Inner projections for two fermions on a ring, with softened dipolar repulsion

Two spin-polarized fermions on a ring have H = ½(p₁² + p₂²) + V, with V = 1/(1 + r³) along the chord r, for unit radius. E is the second level with total angular momentum 0.

Bounds are rounded outwards (lower ones down, upper ones up). Gaps come from the printed numbers.

Write the state as f(r) times the free state with momenta −1 and 1. On f, H = 1 + K + V, and means ⟨…⟩ have the weight r²(4 − r²)^(1/2) on [0, 2]. Here Krᵏ = ¼k(k + 4) rᵏ − k(k + 1) rᵏ⁻², so Kr² = −6 + 3r² and Kr³ = −12r + (21/4)r³. Its levels are 0, 3, 8, 15, … ⟨Krᵏ⟩ = 0 and ⟨r⟩ = μ = (64/15)/π ≈ 1.358122 give ⟨r²⟩ = 2, ⟨r³⟩ = (16/7)μ, ⟨r⁴⟩ = 5, ⟨r⁵⟩ = (128/21)μ, ⟨r⁶⟩ = 14, ⟨r⁷⟩ = (4096/231)μ, ⟨r⁸⟩ = 42 and ⟨r⁹⟩ = (163840/3003)μ.

Schwarz's inequality gives V ≥ |g⟩⟨g|/⟨g²/V⟩ for any g. Choosing g = (K − ε)f makes this weaker repulsion solvable: it lifts as many of K's levels above ε as the quadratic form G = ⟨fg⟩ + ⟨g²/V⟩ has negative directions. Try f = 1 − (1/2)r², with Kf = 3 − (3/2)r² and 1/V = 1 + r³:
⟨f²⟩ = ⟨1 − r² + (1/4)r⁴⟩ = 1 − 2 + 5/4 = 1/4
⟨(1 + r³)f²⟩ = ⟨1 − r² + r³ + (1/4)r⁴ − r⁵ + (1/4)r⁷⟩ = 1/4 + (48/77)μ.
So G ≈ 1.0966(ε − 3)² − 0.25000(ε − 3), negative from 3.000 to 3.228. Hence E − 1 ≥ 3.227.

At ε = 3.413, one of two levels must be lifted:
f = 1 − 0.362r² − 0.0786r³
g = −1.241 + 0.9432r + 0.149506r² − 0.1443882r³
⟨fg⟩ ≈ ⟨−1.241 + 0.9432r + 0.598748r² − 0.388284r³ − 0.1282567r⁴ + 0.04051736r⁵ + 0.01134891r⁶⟩ ≈ −0.11486
⟨g²/V⟩ ≈ ⟨1.540081 − 2.341022r + 0.5185523r² + 2.180481r³ − 2.591044r⁴ + 0.4753785r⁵ + 0.6612476r⁶ − 0.2500219r⁷ − 0.0431738r⁸ + 0.02084795r⁹⟩ ≈ 0.11461.
G ≈ −0.00025 < 0, so E − 1 ≥ 3.413. Bazley's projection on 2, 3, 4, 8 and 16 of K's eigenfunctions gives 3.306, 3.402, 3.41540, 3.4163106 and 3.416318730.

Building f from the first n of 1, r², r³, …, with Rayleigh–Ritz in the same, encloses E − 1. Gaps are relative to V's shift of this level, about 0.416.
n | lower | upper | gap | time
3 | 3.4138 | 3.4164 | 0.63% | 10 ms
4 | 3.4149 | 3.4164 | 0.36% | 10 ms
6 | 3.416307 | 3.416319 | 0.0029% | 20 ms
8 | 3.4163176 | 3.4163188 | 0.00029% | 30 ms
12 | 3.4163187304 | 3.4163187322 | 4.3×10⁻⁷% | 80 ms
So 4.4163187304 ≤ E ≤ 4.4163187322.